Relaxation rate of a birth–death process with pairwise autocatalysis

A count n = 0, 1, 2, … rises by one at rate b(n) = 12 + 0.1n(n − 1) (inflow + pairwise autocatalysis) and falls by one at rate d(n) = n + n(n − 1) + 0.02n(n − 1)(n − 2) (decay + pairwise competition + three-body loss). Bound the generator's gap Δ, with no cut-off on n.

Bounds are rounded outwards (lower ones down, upper ones up), and the constant B in Hardy's inequality is rounded up. Percentages come from the printed bounds.

For any observable f, the differences f(n+1) − f(n) decay under a tridiagonal matrix whose row n is −d(n), a(n) = b(n) + d(n+1), −b(n+1). Constants drop out, so its lowest level is Δ. A positive trial vector with successive ratios v(n) gives Chen's Barta-type bound Δ ≥ inf κ(n), κ = a(n) − d(n)/v(n−1) − b(n+1)v(n).
With v = 1, κ = 0.06n² + 1.74n + 1, and runs 1, 2.8, 4.72, 6.76, 8.92, 11.2, …. Its least value is at n = 0, so Δ ≥ 1.

From π(n+1)/π(n) = b(n)/d(n+1), the equilibrium π runs 0.0062, 0.0742, 0.2226, 0.2978, 0.2277, 0.1147, 0.0418, 0.0118, 0.0027, …, with median 3. Hardy's inequality gives Δ ≥ 1/(4B), where B is the largest product of a tail's probability and the resistance Σ1/(πb) between it and the median. From the unrounded π, the largest on each side are 0.0804 × 1.49 for n ≤ 1 and 0.399 × 0.267 for n ≥ 4. So Δ ≥ 1/(4 × 0.12) ≥ 2.08.

To force κ ≥ x, take p(n) = b(n+1)v(n) from the pivots p(n) = a(n) − x − b(n)d(n)/p(n−1):
n | b | d | a | p at x = 6.3, rounded down | at 6.4, up
0 | 12 | 0 | 13 | 6.7 | 6.6
1 | 12 | 1 | 16 | 7.9 | 7.79
2 | 12.2 | 4 | 21.32 | 8.84 | 8.66
3 | 12.6 | 9.12 | 29.08 | 9.78 | 9.42
4 | 13.2 | 16.48 | 39.4 | 10.8 | 9.91
5 | 14 | 26.2 | 52.4 | 12.1 | 8.99
6 | 15 | 38.4 | 68.2 | 14.2 | −2.27
7 | 16.2 | 53.2 | 86.92 | 19.9 | –
8 | 17.6 | 70.72 | 108.68 | – | –
As p(7) ≥ b(8), continue with v = 1. Then κ(8 + j) − 6.3 ≥ 0.06j² + 2.7j + 12.46 ≥ 0, so Δ ≥ 6.3. The pivot −2.27 shows that a finite block has a level at or below 6.4, so Δ ≤ 6.4.

The same two tests, with x optimized:
pivots kept | tail v | Δ ≥ | Δ ≤ | width over the best upper bound | seconds
2 | 1 | 2.64 | 10.8 | 129% | 0.05
3 | 1 | 4.09 | 9.02 | 78% | 0.05
5 | 1 | 5.91 | 6.96 | 17% | 0.05
7 | 1 | 6.294 | 6.387 | 1.5% | 0.05
9 | 1 | 6.31874 | 6.3226 | 0.061% | 0.05
10 | 1 | 6.31942 | 6.32005 | 0.010% | 0.05
12 | 1 | 6.31953 | 6.31956 | <0.001% | 0.04

So 6.31953 ≤ Δ ≤ 6.31956, a width of under 0.001% of the upper bound. Hardy reaches 33% of that bound, and v = 1 reaches 16%. The test function n has ⟨b⟩/Var n ≈ 12.9/1.85, about 1.10 times that bound (uncertified).